Ternary alloy on the pyrochlore lattice: how to share the energy among clusters

The infinite pyrochlore lattice has sites (0,0,0), (1,1,0), (1,0,1), (0,1,1), repeated with periods (2,2,0), (2,0,2) and (0,2,2), with metric R² = x² + y² + z². Each site holds an atom X, Y or Z. An X or Y has the energy −μ, and a pair of them has V, labelled by its symmetry class and species. Z has no energy.

class | R² | example | pairs per site
1 | 2 | (0,0,0) to (1,1,0) | 3
3 | 8 | (0,0,0) to (−2,2,0), no site at its midpoint | 3

Bound the ground-state energy per site, E₀, for (V₁_XX, V₁_YY, V₁_XY, V₃_XX, V₃_YY, V₃_XY, μ_X, μ_Y) = (5, 1, 5, −1, 1, −2, 4, 7), (8, 7, −2, 1, 4, 5, 17, 18) and (6, 4, −1, −2, 2, 2, 11, 5).

With θ and P the fractions of sites and of ordered pairs that hold those species, the energy per site is E = 3V₁_XX P₁_XX + 3V₁_YY P₁_YY + 6V₁_XY P₁_XY + 3V₃_XX P₃_XX + 3V₃_YY P₃_YY + 6V₃_XY P₃_XY − μ_X θ_X − μ_Y θ_Y. If a cluster's energy ε averages to E over its symmetry images, then E₀ ≥ min ε. Equal shares divide each coefficient by the number of such terms in the cluster. Optimized shares, from a linear program, move weight between terms that are congruent under the lattice's symmetries. Consistent marginals also allow differences of congruent products that are not in H, which average to zero too. Every bound is checked exactly on all states. The clusters need not be nested, and a site's letter also stands for its value.

sites | cluster | terms in θ_X, θ_Y, P₁_XX, P₁_YY, P₁_XY, P₃_XX, P₃_YY, P₃_XY | states up to symmetry
4 | a (2,−2,0), b (3,−1,0), c (0,0,0), d (1,1,0) | 4, 4, 2, 2, 4, 2, 2, 4 | 27
6 | a (1,1,0), b (2,2,0), c (1,0,1), d (3,2,1), e (2,0,2), f (3,1,2) | 6, 6, 6, 6, 12, 3, 3, 6 | 92
7 | a (0,0,0), b (1,1,0), c (2,2,0), d (1,0,1), e (0,1,1), f (2,0,2), g (0,2,2) | 7, 7, 9, 9, 18, 3, 3, 6 | 495

The 4-site cluster can be checked by hand. The table below lists its states up to symmetry, with their sums of the terms in θ_X, θ_Y, P₁_XX, P₁_YY, P₁_XY, P₃_XX, P₃_YY, P₃_XY, and their energies.
For (5, 1, 5, −1, 1, −2, 4, 7), equal shares for (θ_X, θ_Y, P₁_XX, P₁_YY, P₁_XY, P₃_XX, P₃_YY, P₃_XY) are (−1, −7/4, 15/2, 3/2, 15/2, −3/2, 3/2, −3), which gives ε₁ ≥ −6.
For (8, 7, −2, 1, 4, 5, 17, 18), equal shares are (−17/4, −9/2, 12, 21/2, −3, 3/2, 6, 15/2), which gives ε₂ ≥ −16.
For (6, 4, −1, −2, 2, 2, 11, 5), equal shares are (−11/4, −5/4, 9, 6, −3/2, −3, 3, 3), which gives ε₃ ≥ −45/4.

abcd | sums of its terms | 4ε₁ | 4ε₂ | 4ε₃
ZZZZ | 0, 0, 0, 0, 0, 0, 0, 0 | 0 | 0 | 0
ZZZX | 1, 0, 0, 0, 0, 0, 0, 0 | −4 | −17 | −11
ZZZY | 0, 1, 0, 0, 0, 0, 0, 0 | −7 | −18 | −5
ZZXX | 2, 0, 1, 0, 0, 0, 0, 0 | 22 | 14 | 14
ZZXY | 1, 1, 0, 0, 1, 0, 0, 0 | 19 | −47 | −22
ZZYY | 0, 2, 0, 1, 0, 0, 0, 0 | −8 | 6 | 14
ZXZX | 2, 0, 0, 0, 0, 1, 0, 0 | −14 | −28 | −34
ZXZY | 1, 1, 0, 0, 0, 0, 0, 1 | −23 | −5 | −4
ZXXZ | 2, 0, 0, 0, 0, 0, 0, 0 | −8 | −34 | −22
ZXXX | 3, 0, 1, 0, 0, 1, 0, 0 | 12 | 3 | −9
ZXXY | 2, 1, 0, 0, 1, 0, 0, 1 | 3 | −34 | −21
ZXYZ | 1, 1, 0, 0, 0, 0, 0, 0 | −11 | −35 | −16
ZXYX | 2, 1, 0, 0, 1, 1, 0, 0 | 9 | −58 | −45
ZXYY | 1, 2, 0, 1, 0, 0, 0, 1 | −24 | 19 | 15
ZYZY | 0, 2, 0, 0, 0, 0, 1, 0 | −8 | −12 | 2
ZYXX | 2, 1, 1, 0, 0, 0, 0, 1 | 3 | 26 | 21
ZYXY | 1, 2, 0, 0, 1, 0, 1, 0 | 18 | −41 | −15
ZYYZ | 0, 2, 0, 0, 0, 0, 0, 0 | −14 | −36 | −10
ZYYX | 1, 2, 0, 0, 1, 0, 0, 1 | 0 | −35 | −15
ZYYY | 0, 3, 0, 1, 0, 0, 1, 0 | −9 | 12 | 21
XXXX | 4, 0, 2, 0, 0, 2, 0, 0 | 32 | 40 | 4
XXXY | 3, 1, 1, 0, 1, 1, 0, 1 | 23 | 3 | −8
XXYY | 2, 2, 1, 1, 0, 0, 0, 2 | −10 | 80 | 52
XYXY | 2, 2, 0, 0, 2, 1, 1, 0 | 38 | −64 | −44
XYYX | 2, 2, 0, 0, 2, 0, 0, 2 | 14 | −34 | −20
XYYY | 1, 3, 0, 1, 1, 0, 1, 1 | 5 | 13 | 16
YYYY | 0, 4, 0, 2, 0, 0, 2, 0 | −4 | 60 | 52

For (5, 1, 5, −1, 1, −2, 4, 7), take species X where x − z ≡ 0 mod 6; species Z for 1, 5; otherwise species Y (12-site cell). Its moments (θ_X, θ_Y, P₁_XX, P₁_YY, P₁_XY, P₃_XX, P₃_YY, P₃_XY) are (1/6, 1/2, 1/18, 1/3, 0, 0, 2/9, 1/6), so E₀ ≤ −11/3. The table gives a lowest state of each cluster under equal shares, and its lower bounds. Gaps, in brackets, are relative to the ordering energy (a uniformly random configuration’s energy minus this one’s), 1/3 + 11/3 = 4. An entry “same” repeats the bound to its left.

sites | lowest state | equal | optimized | marginals
4 | ZXYY | −6 (58%) | same | same
6 | ZXYZYY | −31/6 (38%) | same | same
7 | YZXZYXY | −178/21 (120%) | −58/15 (5.0%) | −23/6 (4.2%)

So −23/6 ≤ E₀ ≤ −11/3. On 7 sites equal shares pick YZXZYXY, which, averaged over the cluster's symmetries, gives ⟨bˣ⟩ = 0 but ⟨cˣ⟩ = 2/3 (aˣ is 1 if a holds X, and otherwise 0), although these are congruent. On 7 sites optimized shares still allow ZZZXXZZ (1/5), ZYZYYZY (2/15), XZYZXYX (1/5), YZXYYYY (2/5) and YYZYYZY (1/15), which give ⟨bʸfˣ⟩ = 2/15 but ⟨bˣfʸ⟩ = 1/15.

For (8, 7, −2, 1, 4, 5, 17, 18), take species X at (0,−3,1), (0,1,1), (4,1,1), (2,3,1), (0,5,1), (0,−1,3), (2,1,3), (0,3,3), (0,1,5); species Y at (1,−3,0), (0,0,0), (2,2,0), (1,5,0), (−3,0,1), (1,0,1), (5,0,1), (3,1,2), (1,3,2), (0,0,4); otherwise species Z, with periods (2,2,4), (−2,4,2), (4,4,−4) (36-site cell). Its moments are (1/4, 5/18, 0, 1/54, 5/54, 1/4, 1/36, 0), so E₀ ≤ −80/9. Gaps, in brackets, are relative to the ordering energy, −3 + 80/9 = 53/9. Consistent marginals gain nothing over optimized shares on these clusters.

sites | lowest state | equal | optimized
4 | XYXY | −16 (121%) | same
6 | ZXYZXY | −38/3 (64%) | same
7 | XXZYYXX | −90/7 (67%) | −9 (1.9%)

So −9 ≤ E₀ ≤ −80/9. On 7 sites equal shares pick XXZYYXX, which gives ⟨bʸ⟩ = 2/3 but ⟨cʸ⟩ = 0.

For (6, 4, −1, −2, 2, 2, 11, 5), take species Y where x − z ≡ 1 mod 4; species Z for 3; otherwise species X (8-site cell). Its moments are (1/2, 1/4, 1/6, 0, 1/6, 1/2, 1/12, 0), so E₀ ≤ −29/4. Gaps, in brackets, are relative to the ordering energy, −4/3 + 29/4 = 71/12. Consistent marginals gain nothing over optimized shares on these clusters.

sites | lowest state | equal | optimized
4 | ZXYX | −45/4 (68%) | same
6 | ZXYZXY | −25/3 (18%) | same
7 | XZXYYXX | −96/7 (109%) | −29/4

So E₀ = −29/4.

The linear programs for the two largest clusters took 0.05 s on 6 sites and 0.2 s on 7 sites.